Bound states of a network with nine attractive vertices and one lead

The wires are AB, AI, BD, BE, EF, GH of length 1; AC, CD, EG, FI, HJ of length 2. A half-infinite lead starts at E. A continuous ψ has the energy ∫ψ′² + Σαψ(vertex)², with α = −2 at A, B, C, D, F, G, H, I and J; α = 0 at E. Count the levels λ = −κ² below the continuum, and bound them.

Bounds on λ and κ are rounded outwards (lower ones down, upper ones up), and for the supersolution κ coth κℓ is rounded down and κ/sinh κℓ up. Percentages and factors come from the printed bounds, and are rounded up.

For given vertex values, named after the vertices, the least energy is approached with ψ linear on the wires and nearly constant on the leads:

A²/2 + B² − C² − D²/2 + 5E²/2 − F²/2 − G²/2 − H²/2 − I²/2 − 3J²/2 − 2AB − AC − 2AI − 2BD − 2BE − CD − 2EF − EG − FI − 2GH − HJ
= −(3/2)(J + H/3)² − (1/3)(H + 3G)² + (5/2)(G − E/5)² − (C + A/2 + D/2)² − (1/4)(D − A + 4B)² + (A − 2B − I)² + (B − E − 2I)² + (7/5)(E − 5F/7 − 10I/7)² − (17/14)(F + 27I/17)² − (90/17)I².

With six negative squares, there are exactly six negative levels.

Cutting every wire at its midpoint lowers all levels, and forcing ψ = 0 at a vertex's neighbours raises the lowest. Either way, each attractive vertex is left at the centre of a star, whose κ solves one equation.

vertex | cut star | pinned star
A | κ[2 tanh(κ/2) + tanh(κ)] = 2, κ ≤ 1.107 | unbound: Σ1/ℓ = 5/2 ≥ 2
B | κ[3 tanh(κ/2)] = 2, κ ≤ 1.223 | unbound: Σ1/ℓ = 3 ≥ 2
C | κ[2 tanh(κ)] = 2, κ ≤ 1.2 | κ[2 coth(2κ)] = 2, κ ≥ 0.957
D, F, G, H, I | κ[tanh(κ/2) + tanh(κ)] = 2, κ ≤ 1.362 | κ[coth(κ) + coth(2κ)] = 2, κ ≥ 0.742
J | κ[tanh(κ)] = 2, κ ≤ 2.066 | κ[coth(2κ)] = 2, κ ≥ 1.99

So −4.27 ≤ λ₁ ≤ −3.96.

For given vertex values, the least energy plus κ²∫ψ² is a quadratic form. Its matrix Q has the diagonal α + κ×(leads) + Σκ coth κℓ and the off-diagonals −κ/sinh κℓ. At κ = 2.01, (κ coth κℓ, κ/sinh κℓ) is (2.083, 0.549) for ℓ = 1; (2.011, 0.073) for ℓ = 2. Rounded down and applied to (1, 1, 1, 1, 1, 1, 1, 1, 1, 20), Q gives

A: 4.177×1 − 0.549×(1 + 1) − 0.073×1 = 3.006
B: 4.249×1 − 0.549×(1 + 1 + 1) = 2.602
C: 2.022×1 − 0.073×(1 + 1) = 1.876
D: 2.094×1 − 0.549×1 − 0.073×1 = 1.472
E: 8.187×1 − 0.549×(1 + 1) − 0.073×1 = 7.016
F: 2.094×1 − 0.549×1 − 0.073×1 = 1.472
G: 2.094×1 − 0.073×1 − 0.549×1 = 1.472
H: 2.094×1 − 0.549×1 − 0.073×20 = 0.085
I: 2.094×1 − 0.549×1 − 0.073×1 = 1.472
J: 0.011×20 − 0.073×1 = 0.147

Such a positive vector with no negative row (a supersolution) makes Q positive semidefinite, so λ₁ ≥ −4.0401. In general Q has one negative pivot for each level below −κ². Take the pivots from A to J.

At κ = 2.002 they are 4.16, 4.16, 2.01, 2.00, 8.08, 2.04, 2.08, 1.93, 2.00, 0.00057, and at 2.001 the negative one is J's −0.00043, so −4.0081 ≤ λ₁ ≤ −4.0040.
At κ = 1.259 they are 2.24, 2.17, 0.530, 0.377, 4.99, 0.634, 0.745, −0.056, 0.304, 0.00034, and at 1.258 the negative ones are H's −0.060 and J's −0.048, so −1.5851 ≤ λ₂ ≤ −1.5825.
At κ = 1.208 they are 2.12, 2.04, 0.429, 0.219, 4.53, 0.533, 0.659, −0.281, 0.0050, −0.856, and at 1.207 the negative ones are H's −0.29, I's −0.0044 and J's −0.32, so −1.4593 ≤ λ₃ ≤ −1.4568.
At κ = 1.057 they are 1.78, 1.65, 0.130, −0.778, 4.81, 0.291, 0.415, −1.25, 0.0026, −0.910, and at 1.056 the negative ones are D's −0.80, H's −1.3, I's −0.0032 and J's −0.81, so −1.1173 ≤ λ₄ ≤ −1.1151.
At κ = 0.825 they are 1.32, 1.05, −0.353, 0.105, 1.23, −0.545, 0.122, −6.44, 0.0093, −1.49, and at 0.824 the negative ones are C's −0.36, F's −0.62, H's −6.5, I's −0.014 and J's −0.84, so −0.6807 ≤ λ₅ ≤ −0.6789.
At κ = 0.739 they are 1.17, 0.813, −0.562, −0.240, 4.86, −0.176, −0.0048, 176, 0.0041, −1.86, and at 0.738 the negative ones are C's −0.57, D's −0.24, F's −0.18, G's −0.0062, I's −0.0044 and J's −0.56, so −0.5462 ≤ λ₆ ≤ −0.5446.

Against those upper bounds, κ² of the deepest cut stars overstates the binding energies by at most 6.7%, 18%, 28%, 67%, a factor of 2.8 and a factor of 3.5, and the supersolution, with κ set just above the numerical ground state's, overstates the first by at most 0.91%.

With R the inverse of the zero-energy form's matrix, changing one α by −1/Rᵥᵥ makes that form singular, and a level passes through zero.

vertex | α | Rᵥᵥ | the count becomes
A | −2 | 5/18 | 7 for α < −28/5
B | −2 | 3/10 | 7 for α < −16/3
C | −2 | −107/90 | 5 for α ≥ −124/107 ≈ −1.16
D | −2 | −23/90 | 5 for α ≥ 44/23 ≈ 1.91
E | 0 | 5/18 | 7 for α < −18/5
F | −2 | −13/10 | 5 for α ≥ −16/13 ≈ −1.23
G | −2 | 37/90 | 7 for α < −164/37 ≈ −4.43
H | −2 | 7/10 | 7 for α < −24/7 ≈ −3.43
I | −2 | −17/90 | 5 for α ≥ 56/17 ≈ 3.29
J | −2 | −53/90 | 5 for α ≥ −16/53 ≈ −0.302